Two-dimensional H in a harmonic wire: a lower bound from the local energy, built term by term

An electron moves in the xz plane at distance r from a charge 1 fixed at the origin, and at distance ρ from the z axis. A harmonic trap centred on the origin has frequency 0 along z and 5 across. E is the ground-state energy. In atomic units
  H = −∇²/2 + V, with V = 25ρ²/2 − 1/r.
A large variational calculation gives E ≈ −0.82728 (computed), and the continuum starts at 2.5. The task is to prove a lower bound without a basis set.

The configurations are 0 ≤ ρ ≤ r. The lowest state is unique and has no nodes, so it is a function of r and ρ². With Δ = ∇², off the axis,
  |∇r|² = 1, |∇ρ|² = 1, ∇r·∇ρ = ρ/r, Δr = 1/r, Δρ = 0.

The local energy of φ = exp(−S) is
  W = Hφ/φ = V + ΔS/2 − |∇S|²/2.
For any state ψ of this form, integration by parts gives ⟨ψ|H − W|ψ⟩ = ∫|∇ψ − ψ∇φ/φ|²/2 ≥ 0, so E ≥ inf W (Barta's inequality). Here S must be finite inside the region. It may have cusps, but no kink across a line, which would add a delta function to W. W is concave in the coefficients of S, so optimizing them is a convex problem with one constraint for each configuration, and only a few constraints are active. Adding a multiple of f to S changes W at the rate Δf/2 − ∇S·∇f. It can raise the best bound by at most its coefficient times the sum of these rates, weighted by the active constraints' Lagrange multipliers. Limits are for ε → 0⁺. Where W diverges, the constraint is that its leading coefficient is not negative, and the rates are those of that coefficient. The rates use the printed coefficients. Multipliers and optimized values are only computed. The multipliers add up to 1, apart from those where W diverges, and negligible ones are left out. “Proved” means that W ≥ the bound, with its denominators cleared, was verified rigorously for all configurations by Bernstein subdivision. Proved bounds are rounded down, and the gaps and their percentages come from the bounds and E as printed.

Start with S = αr, for which
  W = (α − 2)/(2r) − α²/2 + 25ρ²/2.
With α = 2, E ≥ −2 is proved, which leaves a gap of 1.2 to the computed E.
At the optimum, the active constraints are:
  (1) r = 0.5, ρ = 0 (along the axis): W = −α²/2 + α − 2, multiplier 1
  (2) r = ε, ρ = 0 (at the origin, along the axis): εW → α/2 − 1, multiplier 2
Constraint (1) lies on ρ = 0, where
  W = (α − 2)/(2r) − α²/2.

Each new term comes from a scan of simple ones, with constants sized from the variational wave function. Every candidate in turn is added, with all the coefficients roughly optimized, and one is picked by how much of the gap it closes, with a penalty for a long Δf. The other candidates shown are sampled afterwards, favouring those that gain, but leaving out any that beat it or nearly tie. Pairs of the candidates shown are tried too, though some may be skipped. A pair is kept only if it looks clearly better than those tried that include the term picked and have no tiny coefficient. The search also tries dropping a term that it added earlier, or changing any constant in it. These tries are reported only when they are adopted.

Round 1. About 45 candidates are tried for a term βf, including these:
  f = ρ⁴/(1 + r)⁴, Δf = 12ρ²/(1 + r)⁴ − 36ρ⁴/(r(1 + r)⁵) + 20ρ⁴/(1 + r)⁶.
  f = ρ²/(1 + r), Δf = 2/(1 + r) − 5ρ²/(r(1 + r)²) + 2ρ²/(1 + r)³.
  f = rρ²/(1 + r), Δf = 2r/(1 + r) + 5ρ²/(r(1 + r)) − 7ρ²/(1 + r)² + 2rρ²/(1 + r)³.
  f = ρ², Δf = 2.
  f = rρ²/(0.1 + r), Δf = 2r/(0.1 + r) + 5ρ²/(r(0.1 + r)) − 7ρ²/(0.1 + r)² + 2rρ²/(0.1 + r)³.
With all the coefficients optimized again:
  f | rates at (1), (2) | weighted sum | best β | bound
  ρ⁴/(1 + r)⁴ | 0, 0 | 0 | no gain (meaning under about 1% of what is left to gain)
  ρ²/(1 + r) | 0.67, 0 | 0.67 | no gain
  rρ²/(1 + r) | 0.33, 0 | 0.33 | 2.5 | −1.52
  ρ² | 1, 0 | 1 | 0.82 | −1.38
  rρ²/(0.1 + r) | 0.83, 0 | 0.83 | 1.3 | −1.10
Keep rρ²/(0.1 + r), so that S = αr + βrρ²/(0.1 + r).
With β = 1.3 and α = 2.1, E ≥ −1.12 is proved, which leaves a gap of 0.29.
At the optimum, the active constraints are:
  (1) r = 0.31, ρ = 0.31 (perpendicular to the axis): multiplier 0.6
  (2) r = 0.13, ρ = 0 (along the axis): W = −α²/2 + 50α/13 + 13β/23 − 100/13, multiplier 0.4
Constraint (1) lies on r = ρ, where
  W = (α − 2)/(2ρ) + 25ρ²/2 + 7βρ/(2(0.1 + ρ)) − 7βρ²/(2(0.1 + ρ)²) + βρ³/(0.1 + ρ)³ − (α + 3βρ²/(0.1 + ρ) − βρ³/(0.1 + ρ)²)²/2.

Round 2. About 45 candidates are tried for a term γf, including these:
  f = ρ².
  f = ρ⁴/(0.1 + r)⁴, Δf = 12ρ²/(0.1 + r)⁴ − 36ρ⁴/(r(0.1 + r)⁵) + 20ρ⁴/(0.1 + r)⁶.
  f = ln(0.5 + r² − ρ²), Δf = 2/(0.5 + r² − ρ²) − 4r²/(0.5 + r² − ρ²)² + 4ρ²/(0.5 + r² − ρ²)².
  f = ρ⁴/(0.5 + r²), Δf = 12ρ²/(0.5 + r²) − 20ρ⁴/(0.5 + r²)² + 8r²ρ⁴/(0.5 + r²)³.
  f = ρ²/(1 + r)², Δf = 2/(1 + r)² − 10ρ²/(r(1 + r)³) + 6ρ²/(1 + r)⁴.
  f = rρ²/(0.05 + r²), Δf = 2r/(0.05 + r²) + 5ρ²/(r(0.05 + r²)) − 16rρ²/(0.05 + r²)² + 8r³ρ²/(0.05 + r²)³.
With all the coefficients optimized again:
  f | rates at (1), (2) | weighted sum | best γ | bound
  ρ² | −0.73, 1 | −0.038 | no gain
  ρ⁴/(0.1 + r)⁴ | −9.3, 0 | −5.6 | −0.015 | −1.060
  ln(0.5 + r² − ρ²) | 2, 0.75 | 1.5 | 0.096 | −1.001
  ρ⁴/(0.5 + r²) | 0.21, 0 | 0.13 | 0.26 | −1.082
  ρ²/(1 + r)² | −0.78, 0.78 | −0.16 | −0.11 | −1.092
  rρ²/(0.05 + r²) | −3.2, 1.9 | −1.2 | −0.069 | −1.064
Keep ln(0.5 + r² − ρ²), so that S = αr + βrρ²/(0.1 + r) + γ ln(0.5 + r² − ρ²).
With γ = 0.1, β = 1.55 and α = 2.044, E ≥ −1.002 is proved, which leaves a gap of 0.17.
At the optimum, the active constraints are:
  (1) r = 0.4, ρ = 0.36 (at 64° to the axis): multiplier 0.47
  (2) r = 0.64, ρ = 0 (along the axis): multiplier 0.27
  (3) r = 0.075, ρ = 0 (along the axis): multiplier 0.26

Round 3. About 45 candidates are tried for a term δf, including these:
  f = ρ⁴/(r³(1 + r)), Δf = 12ρ²/(r³(1 + r)) − 15ρ⁴/(r⁵(1 + r)) − 3ρ⁴/(r⁴(1 + r)²) + 2ρ⁴/(r³(1 + r)³).
  f = ρ²/r, Δf = 2/r − 3ρ²/r³.
  f = rρ²/(0.2 + r²), Δf = 2r/(0.2 + r²) + 5ρ²/(r(0.2 + r²)) − 16rρ²/(0.2 + r²)² + 8r³ρ²/(0.2 + r²)³.
  f = r²ρ²/(0.5 + r²), Δf = 2r²/(0.5 + r²) + 12ρ²/(0.5 + r²) − 20r²ρ²/(0.5 + r²)² + 8r⁴ρ²/(0.5 + r²)³.
  f = r²/(0.05 + r²), Δf = −80(20r² − 1)/(1 + 20r²)³.
With all the coefficients optimized again:
  f | rates at (1), (2), (3) | weighted sum | best δ | bound
  ρ⁴/(r³(1 + r)) | −1.8, 0, 0 | −0.85 | no gain
  ρ²/r | −3.2, 1.6, 13 | 2.3 | 0.011 | −0.977
  rρ²/(0.2 + r²) | −1.5, 1.0, 0.36 | −0.34 | −0.32 | −0.916
  r²ρ²/(0.5 + r²) | 0.15, 0.45, 0.011 | 0.19 | 0.26 | −0.973
  r²/(0.05 + r²) | −3.9, −1.0, 21 | 3.4 | 0.0077 | −0.983
Keep rρ²/(0.2 + r²), so that S = αr + βrρ²/(0.1 + r) + γ ln(0.5 + r² − ρ²) + δrρ²/(0.2 + r²).
With δ = −0.32, γ = 0.093, β = 2.047 and α = 2.043, E ≥ −0.92 is proved, which leaves a gap of 0.093.
At the optimum, the active constraints are:
  (1) r = 0.44, ρ = 0 (along the axis): multiplier 0.44
  (2) r = 0.296, ρ = 0.296 (perpendicular to the axis): multiplier 0.28
  (3) r = 0.066, ρ = 0 (along the axis): multiplier 0.19
  (4) r = 0.68, ρ = 0.66 (at 76° to the axis): multiplier 0.09

Round 4. About 45 candidates are tried for a term ηf, including these:
  f = ρ²/(0.1 + r)², Δf = 2/(0.1 + r)² − 10ρ²/(r(0.1 + r)³) + 6ρ²/(0.1 + r)⁴.
  f = ρ⁴/r², Δf = 12ρ²/r² − 12ρ⁴/r⁴.
  f = ρ²/r.
  f = ρ⁴/(1 + r)³, Δf = 12ρ²/(1 + r)³ − 27ρ⁴/(r(1 + r)⁴) + 12ρ⁴/(1 + r)⁵.
  f = ln(0.2 + r²), Δf = 20/(1 + 5r²)².
With all the coefficients optimized again:
  f | rates at (1), (2), (3), (4) | weighted sum | best η | bound
  ρ²/(0.1 + r)² | 3.4, −9.5, 36, −2.9 | 5.4 | 0.0069 | −0.895
  ρ⁴/r² | 0, −1.7, 0, −4.9 | −0.92 | −0.0055 | −0.914
  ρ²/r | 2.3, −4.5, 15, −4.7 | 2.2 | 0.0092 | −0.898
  ρ⁴/(1 + r)³ | 0, 0.018, 0, −0.54 | −0.044 | −0.16 | −0.913
  ln(0.2 + r²) | −2.2, −0.99, 8.2, −7.6 | −0.37 | −0.0060 | −0.915
Keep ρ²/(0.1 + r)², so that S = αr + βrρ²/(0.1 + r) + γ ln(0.5 + r² − ρ²) + δrρ²/(0.2 + r²) + ηρ²/(0.1 + r)².
With η = 0.007, δ = −0.3, γ = 0.123, β = 2.05 and α = 2.004, E ≥ −0.898 is proved, which leaves a gap of 0.071.
At the optimum, the active constraints are:
  (1) r = 0.27, ρ = 0.27 (perpendicular to the axis): multiplier 0.44
  (2) r = 0.51, ρ = 0.02 (at 2° to the axis): multiplier 0.37
  (3) r = 0.62, ρ = 0.51 (at 55° to the axis): multiplier 0.13
  (4) r = 0.024, ρ = 0 (along the axis): multiplier 0.06

Round 5. Try other constants in the term rρ²/(0.2 + r²), written as rρ²/(k + r²):
  k = 0.03: −0.919
  k = 0.1: −0.872
  k = 0.5: −0.941
  k = 1: −0.910
Keep k = 0.1, so that S = αr + βrρ²/(0.1 + r) + γ ln(0.5 + r² − ρ²) + δrρ²/(0.1 + r²) + ηρ²/(0.1 + r)².
With η = 0.0096, δ = −0.15, γ = 0.09, β = 1.85 and α = 2.0022, E ≥ −0.874 is proved, which leaves a gap of 0.047.

So far, S = 2.0022r + 1.85rρ²/(0.1 + r) + 0.09 ln(0.5 + r² − ρ²) − 0.15rρ²/(0.1 + r²) + 0.0096ρ²/(0.1 + r)²
gives E ≥ −0.874. The gap is 4.0% of the first one, and 1.4% of the binding energy. Optimized, all the terms give −0.872, and leaving out one that was added earlier would give:
  without rρ²/(0.1 + r): −2.00
  without ln(0.5 + r² − ρ²): −0.981
  without rρ²/(0.1 + r²): −0.957

The search went further. Those steps are left out, as each gained little or was not proved, but they did lead to a better bound. The best one proved is E ≥ −0.869, which leaves a gap of 0.042, and comes from
  S = 2.006r + 1.85rρ²/(0.1 + r) + 0.12 ln(0.5 + r² − ρ²) − 0.13rρ²/(0.1 + r²) + 0.0108ρ²/(0.1 + r)² − 0.03r²/(0.5 + r²).